Levels of the one-dimensional well sech²(x − 1) + 0.5 sech²(x + 1), from integrals of the potential

On the whole line, H = −d²/dx² − g v(x), with v = sech²(x − 1) + 0.5 sech²(x + 1). Write its levels as −κ², with κ₁ > κ₂ > …. Bound κ₁ for g = 0.1, 0.3, 0.79, 1.5, 2.5 and 8, using only integrals of v and its derivatives. Relative errors are in brackets.

Bounds are rounded outwards (lower ones down, upper ones up). Percentages come from the printed numbers.

The Faddeev–Zakharov trace identities say that Σκ = I₁ + m₀, Σκ³ = I₃ − 3m₂, Σκ⁵ = I₅ + 5m₄ and Σκ⁷ = I₇ − 7m₆. The I are the Korteweg–de Vries integrals below, and mₙ = −∫₀^∞ kⁿ ln|t(k)| dk/π, where t is the transmission amplitude. Since |t| ≤ 1, the mₙ are moments of a positive measure, and dropping them gives bounds that alternate in direction.

Here v′ = −2 tanh(x − 1) sech²(x − 1) − tanh(1 + x) sech²(1 + x) and v″ = −2 sech²(x − 1) + 6 sech²(x − 1) tanh²(x − 1) − sech²(1 + x) + 3 sech²(1 + x) tanh²(1 + x). Over the whole line, and enclosed in interval arithmetic,
∫v ≈ 3.000000
∫v² ≈ 1.993448
∫v³ ≈ 1.544340
∫v⁴ ≈ 1.293684
∫v′² ≈ 0.94444782
∫vv′² ≈ 0.5585559
∫v″² ≈ 3.1752427

I₁ = (1/4)∫gv ≈ 0.7500000g
I₃ = (3/16)∫g²v² ≈ 0.3737715g²
I₅ = (5/32)∫(g³v³ − g²v′²/2) ≈ 0.2413031g³ − 0.07378499g²
I₇ = (35/256)∫(g⁴v⁴ − 2g³vv′² + g²v″²/5) ≈ 0.1768709g⁴ − 0.1527301g³ + 0.08682304g²

For g ≤ 0.79 there is exactly one level: I₁ > 0 requires one, a wall at x = 0.35 removes at most one, and a validated node count finds none on either side of it. So κ₁ lies above I₁ and I₅^(1/5) (if I₅ > 0), and below I₃^(1/3) and I₇^(1/7). Cauchy–Schwarz does better: m₂² ≤ m₀m₄ raises the lower bound, and m₄² ≤ m₂m₆ lowers the upper one. Errors are measured from the middle of the node count's interval.
- g = 0.1: the four integrals are about 0.0750000, 0.00373772, −0.000496547 and 0.000733187. So κ₁ is above 0.074 (41%), and below 0.156 (24%) and 0.357 (183%). Cauchy–Schwarz leaves 0.085 (33%) to 0.150 (19%), and node counting gives 0.1261 < κ₁ < 0.1262.
- g = 0.3: the four integrals are about 0.225000, 0.0336394, −0.000125465 and 0.00512302. So κ₁ is above 0.224 (27%), and below 0.323 (5.4%) and 0.471 (54%). Cauchy–Schwarz leaves 0.276 (9.9%) to 0.317 (3.4%), and node counting gives 0.3064 < κ₁ < 0.3065.
- g = 0.79: the four integrals are about 0.592500, 0.233271, 0.0729226 and 0.0477757. So κ₁ is above 0.592 (2.7%) and 0.592 (2.7%), and below 0.6156 (1.2%) and 0.648 (6.5%). Cauchy–Schwarz leaves 0.6042 (0.69%) to 0.6098 (0.23%), and node counting gives 0.60841 < κ₁ < 0.60842.

With any number of levels, κ₁³ ≤ I₃, κ₁⁷ ≤ I₇ and κ₁² ≥ I₅/I₃. If κ₁³ has to exceed I₃/2, then κ₁⁵ + (I₃ − κ₁³)^(5/3) ≥ I₅ is stronger.
- g = 1.5: the four integrals are about 1.12500, 0.840986, 0.648382 and 0.575297. So κ₁ is below 0.944 (2.6%) and 0.9241 (0.45%), and above 0.878 (4.6%) and 0.9126 (0.80%). As I₁ exceeds the best upper bound, there are at least two levels. Node counting gives 0.91996 < κ₁ < 0.91997, and numerically κ ≈ 0.9200 and 0.3394, whose cubes make up 97% of I₃.
- g = 2.5: the four integrals are about 1.87500, 2.33607, 3.30920 and 5.06526. So κ₁ is below 1.327 (5.5%) and 1.2609 (0.25%), and above 1.190 (5.4%) and 1.2566 (0.089%). As I₁ exceeds the best upper bound, there are at least two levels. Node counting gives 1.25772 < κ₁ < 1.25773, and numerically κ ≈ 1.2577 and 0.69799, whose cubes make up 99.7% of I₃.
- g = 8: the four integrals are about 6.00000, 23.9214, 118.825 and 651.822. So κ₁ is below 2.89 (17%) and 2.524 (2.0%), and above 2.22 (10%). As I₁ exceeds twice the best upper bound, there are at least three levels. Node counting gives 2.4749 < κ₁ < 2.4750, and numerically κ ≈ 2.4749, 1.8586, 1.3036 and 0.48289, whose cubes make up 99.9% of I₃.

Where the rounded working above lands on a short decimal, the bound is taken one unit further out, to allow for the digits not shown.